Eight particles with springs and a Gaussian core in two dimensions: the lowest level of each permutation symmetry

Eight particles of equal mass move in the two-dimensional continuum at zero total momentum, with H = Σpᵢ²/2m + Σv(rᵢⱼ) over 28 pairs and v(r) = r² + 8 exp(−(r/0.5)²). Units are ħ = m = 1. Functions of their positions are sorted by Young diagrams, from the symmetric [8] to the antisymmetric [1,1,1,1,1,1,1,1]. Bound the bottom E of the spectrum for each diagram with at most four rows. Which orderings follow?

Bounds are rounded outwards (lower ones down, upper ones up). Gaps come from the printed numbers.

Pairs. At zero total momentum H is the sum over pairs of ap² + v with a = 2/8 (Hall–Post), so an even pair is above that operator's lowest even level, and an odd pair above its lowest odd one. These are at least 2.236 and 2.538. On average, even pairs outnumber odd ones by the diagram's content, Σ(column − row).
Stars. H is also half the sum, over each choice of a central particle, of the others moving independently around it in ap² + v with a = 1/7 (Lévy-Leblond). They must fill its levels as if each column of the diagram were one kind of fermion. Let Fₙ be the sum of the lowest n states; labels such as 1p count the levels within a partial wave. A column of length n then contributes [(8 − n)Fₙ + nFₙ₋₁]/2. The lowest states are at or above 1.997 (1s), 2.164 (1p ×2) and 2.589 (1d ×2).
diagram | content | even, odd pairs | pairs: E ≥
[8] | 28 | 28, 0 | 62.60
[7,1] | 20 | 24, 4 | 63.81
[6,2] | 14 | 21, 7 | 64.72
[6,1,1] | 12 | 20, 8 | 65.02
[5,3] | 10 | 19, 9 | 65.32
[5,2,1] | 7 | 17.5, 10.5 | 65.77
[5,1,1,1] | 4 | 16, 12 | 66.23
[4,4] | 8 | 18, 10 | 65.62
[4,3,1] | 4 | 16, 12 | 66.23
[4,2,2] | 2 | 15, 13 | 66.53
[4,2,1,1] | 0 | 14, 14 | 66.83
[3,3,2] | 0 | 14, 14 | 66.83
[3,3,1,1] | −2 | 13, 15 | 67.13
[3,2,2,1] | −4 | 12, 16 | 67.44
[2,2,2,2] | −8 | 10, 18 | 68.04
Stars beat pairs for none of these; for [2,2,2,2] they give 4 F₄ + 4 F₃ ≥ 60.95.

Upper bounds come from one determinant for each column, a product that has exactly that symmetry because the columns fill nested sets of oscillator orbitals, the lowest being exp(−r²/2s), filled in the order x, y, xx, xy, …. With Q quanta, their internal kinetic energy is (Q + 7)/2s, and their potential energy is a sum of Talmi integrals Iₖ, the means of v in the densities r²ᵏ exp(−r²/2s). As v is convex in r², any tangent α + λr² lies below it, and that solvable problem bounds E from the same side (envelope theory). The gap to the best lower bound is relative to the trial state's kinetic energy.
diagram | Q | ⟨V⟩ | s | E ≤ | envelope: E ≥ | gap
[8] | 0 | 28I₀ | 0.643 | 77.91 | 38.97 | 281%
[7,1] | 1 | 24I₀ + 4I₁ | 0.575 | 79.07 | 41.21 | 219%
[6,2] | 2 | (83/4)I₀ + (13/2)I₁ + (3/4)I₂ | 0.523 | 80.26 | 43.67 | 181%
[6,1,1] | 2 | 20I₀ + 8I₁ | 0.521 | 79.51 | 43.67 | 168%
[5,3] | 3 | (73/4)I₀ + (15/2)I₁ + (9/4)I₂ | 0.483 | 81.71 | 46.33 | 158%
[5,2,1] | 3 | 17I₀ + 10I₁ + I₂ | 0.479 | 80.41 | 46.33 | 140%
[5,1,1,1] | 4 | (31/2)I₀ + (45/4)I₁ − I₂ + (9/4)I₃ | 0.452 | 82.99 | 49.21 | 138%
[4,4] | 4 | (33/2)I₀ + 7I₁ + (9/2)I₂ | 0.451 | 83.54 | 49.21 | 147%
[4,3,1] | 4 | (59/4)I₀ + (21/2)I₁ + (11/4)I₂ | 0.447 | 81.67 | 49.21 | 125%
[4,2,2] | 4 | 14I₀ + 12I₁ + 2I₂ | 0.445 | 80.87 | 49.21 | 116%
[4,2,1,1] | 5 | (209/16)I₀ + (209/16)I₁ − (21/16)I₂ + (51/16)I₃ | 0.425 | 84.02 | 52.25 | 122%
[3,3,2] | 5 | 12I₀ + 12I₁ + 4I₂ | 0.418 | 82.06 | 52.25 | 106%
[3,3,1,1] | 6 | (91/8)I₀ + (107/8)I₁ − (7/8)I₂ + (33/8)I₃ | 0.403 | 85.60 | 55.44 | 115%
[3,2,2,1] | 6 | (83/8)I₀ + (117/8)I₁ − (3/8)I₂ + (27/8)I₃ | 0.4 | 84.30 | 55.44 | 104%
[2,2,2,2] | 8 | (489/64)I₀ + (255/16)I₁ − (37/32)I₂ + (63/16)I₃ + (105/64)I₄ | 0.369 | 88.23 | 62.20 | 99%

What follows. The bounds order 0 of the 105 pairs of diagrams.